Ground-state conditions on ⟨X⟩ for the transverse-field Ising ferromagnet on a modulated square lattice, J = (−0.2, −1, −1), h = 0.8

Spins 1/2 with Pauli matrices X, Y, Z sit on an infinite square lattice with a periodic pattern of couplings. Its 2D cell has five sites (A1, A2, B, C1, C2), and B(1,0) is B shifted by (1,0) cells. Each cell's ten bonds form three symmetry classes:
class 1, J₁ = −0.2: A1–B, A1–B(1,0), A2–B, A2–B(−1,0) (making one-dimensional strands)
class 2, J₂ = −1: A1–C1, A1–C1(1,0), A2–C2(0,−1), A2–C2(−1,−1) (making chains)
class 3, J₃ = −1: C1–C2, C1–C2(−1,0) (making chains)
H = Σ J ZᵢZⱼ − h Σ Xᵢ counts each bond once, with h = 0.8. Bound x(C), the mean of ⟨X⟩ over the C sites, from both sides, for every periodic state that has the least energy per site, e.

Bounds and ranges are rounded outwards (lower ends down, upper ends up). Widths and percentages come from the printed numbers.

Let z₁, z₂, z₃ be the means of ⟨ZZ⟩ over each class and x(A), x(B), x(C) those of ⟨X⟩ over each letter's sites. Then e = −0.16 z₁ − 0.8 z₂ − 0.4 z₃ − 0.32 x(A) − 0.16 x(B) − 0.32 x(C). A ground state is stationary, ⟨[H, O]⟩ = 0 for any local O. It is also stable, ⟨P†[H, P]⟩ ≥ 0, as no local operator P can lower its energy (Bratteli–Kishimoto–Robinson). Both conditions are linear in the state, so they survive averaging over symmetries.

Call C1 site 0 and its neighbours A1, A1(−1,0), C2, C2(−1,0) sites 1 to 4. Then
  [H, Z₀]/2i = 0.8 Y₀
  [H, Y₀]/2i = −0.8 Z₀ + X₀Z₁ + X₀Z₂ + X₀Z₃ + X₀Z₄
For P = aZ₀ + ibY₀, stability reads a²(0.8 x(C)) + 2ab(0.8) + b²(0.8 x(C) + 2z₂ + 2z₃) ≥ 0 for all real a and b. So x(C) > 0 and, since |⟨ZZ⟩| ≤ 1, the determinant gives 0.8 x(C)² + 4x(C) ≥ 0.8. That alone proves x(C) ≥ 0.192.
Stationarity of Y₀Z₁, with equivalent strings merged, is
  x(C) + 0.8 ⟨Y₀Y₁⟩ − 0.8 z₂ + ⟨X₀Z₁Z₂⟩ + ⟨X₀Z₁Z₃⟩ + ⟨X₀Z₁Z₄⟩ = 0.

Any state bounds e from above. These repeat a unit along the given cell vectors, perhaps with commuting or disjoint gates on top, so that interval arithmetic can evaluate them on the infinite lattice.
optimized unit | repeated by | e ≤
five unentangled spins | (1,0) (0,1) | −1.5135
five spins with 10 commuting gates exp(−iθSᶻSᶻ), one a bond, in local axes | (1,0) (0,1) | −1.5143
one 15-site cluster | (3,0) (1,−1) | −1.5141
one 15-site cluster joined by three 4-site gates | (3,0) (1,−1) | −1.5143

The matrix ⟨P†Q⟩ over any list of operators is positive semidefinite in every state. A ground state averaged over symmetries keeps its energy, so entries can be equated under translations and 4 point operations, and many vanish or coincide by spin symmetries and time reversal. Optimizing over the remaining entries, or moments, is a semidefinite program, whose dual certificate is verified in interval arithmetic. Lists are centred on A1, B and C1, with 1 included, and reach is the sum of an operator's sites' distances from the centre, in bonds. This positivity uses X, Y, Z to reach 2 (39+39+39); H's own bond strings to reach 3 (16+16+16); other Pauli strings on bonds to reach 1 (32+32+32). Stability uses X, Y, Z to reach 2 (39+39+39); bond strings to reach 1 (36+36+36). The equations come from those short products O of two listed operators whose commutator needs no new moment. Each row minimizes and maximizes x(C), and also e where no trial energy is assumed.
row | constraints | moments | equations | x(C) | width, of the possible 2 | e | seconds for x(C)
1 | positivity, and e at most the unentangled state's | 522 | 0 | 0.162 to 0.276 | 5.7% | ≥ −1.5158 | 0.5
2 | positivity, and e at most the best trial state's | 522 | 0 | 0.173 to 0.265 | 4.6% | ≥ −1.5158 | 0.6
3 | positivity and stationarity, with no trial state | 522 | 18 | −0.864 to 0.864 | 86% | −1.5158 to 1.5158 | 0.4
4 | row 3, and stability for P on one site | 522 | 18 | 0.203 to 0.823 | 31% | −1.5158 to −0.8201 | 0.4
5 | row 3, and stability for sums of one-site operators | 637 | 56 | 0.203 to 0.762 | 28% | −1.5158 to −0.8971 | 0.8
6 | row 5, with bond strings in those sums | 1479 | 251 | 0.207 to 0.709 | 25% | −1.5155 to −1.0022 | 6
7 | row 6 without stationarity | 1479 | 0 | 0.207 to 0.753 | 27% | −1.5156 to −0.9726 | 4
8 | row 6, and e at most the best trial state's | 1479 | 251 | 0.207 to 0.222 | 0.75% | ≥ −1.5155 | 7
9 | row 8 with longer lists | 3058 | 307 | 0.207 to 0.212 | 0.25% | ≥ −1.5146 | 61

Row 9 takes products of spins two steps apart to reach 2 (126+126+126); three-spin products to reach 2 (162+162+162) for positivity. The trial energy alone (row 2) leaves a window of 0.092, stability and stationarity alone (row 6) leave 0.502, and together (row 8) they leave 0.015. With no wavefunction at all, the conditions prove e ≤ −1.0022, which is weaker than even the unentangled state.

The rows' certificates aren't printed. Row 9 gives the best lower bound on e, and a trial state the best upper one. So −1.5146 ≤ e ≤ −1.5143. Quantum Monte Carlo on 880 sites at temperature 1/10 gives an uncertified −1.5149 ± 0.0004, which is 0.0003 below the lower bound, but within its error of it.
The result is 0.207 ≤ x(C) ≤ 0.212, from row 9. The unentangled state has 0.204, which is ruled out, and the best trial state has 0.208. Row 8 also bounds other symmetry-averaged means:
mean | proved range
z₁ | 0.626 to 0.646
z₂ | 0.912 to 0.921
z₃ | 0.948 to 0.957
ZZ on A1–C2 (2 steps apart) | 0.907 to 0.919
ZZ on A1–A1(1,0) (2 steps apart) | 0.870 to 0.883
ZZ on A1–A2(0,1) (3 steps apart) | 0.866 to 0.884

At other fields, row 6 needs no trial state to give:
h | x(C) | e | width of e's range, relative to its lower end
0.2 | 0.050 to 0.679 | −1.3703 to −0.4083 | 70%
0.4 | 0.100 to 0.689 | −1.4006 to −0.6006 | 57%
0.6 | 0.153 to 0.698 | −1.4495 to −0.8046 | 44%
1 | 0.265 to 0.726 | −1.5974 to −1.1961 | 25%
1.2 | 0.326 to 0.751 | −1.6944 to −1.3880 | 18%
1.6 | 0.461 to 0.808 | −1.9316 to −1.7681 | 8.5%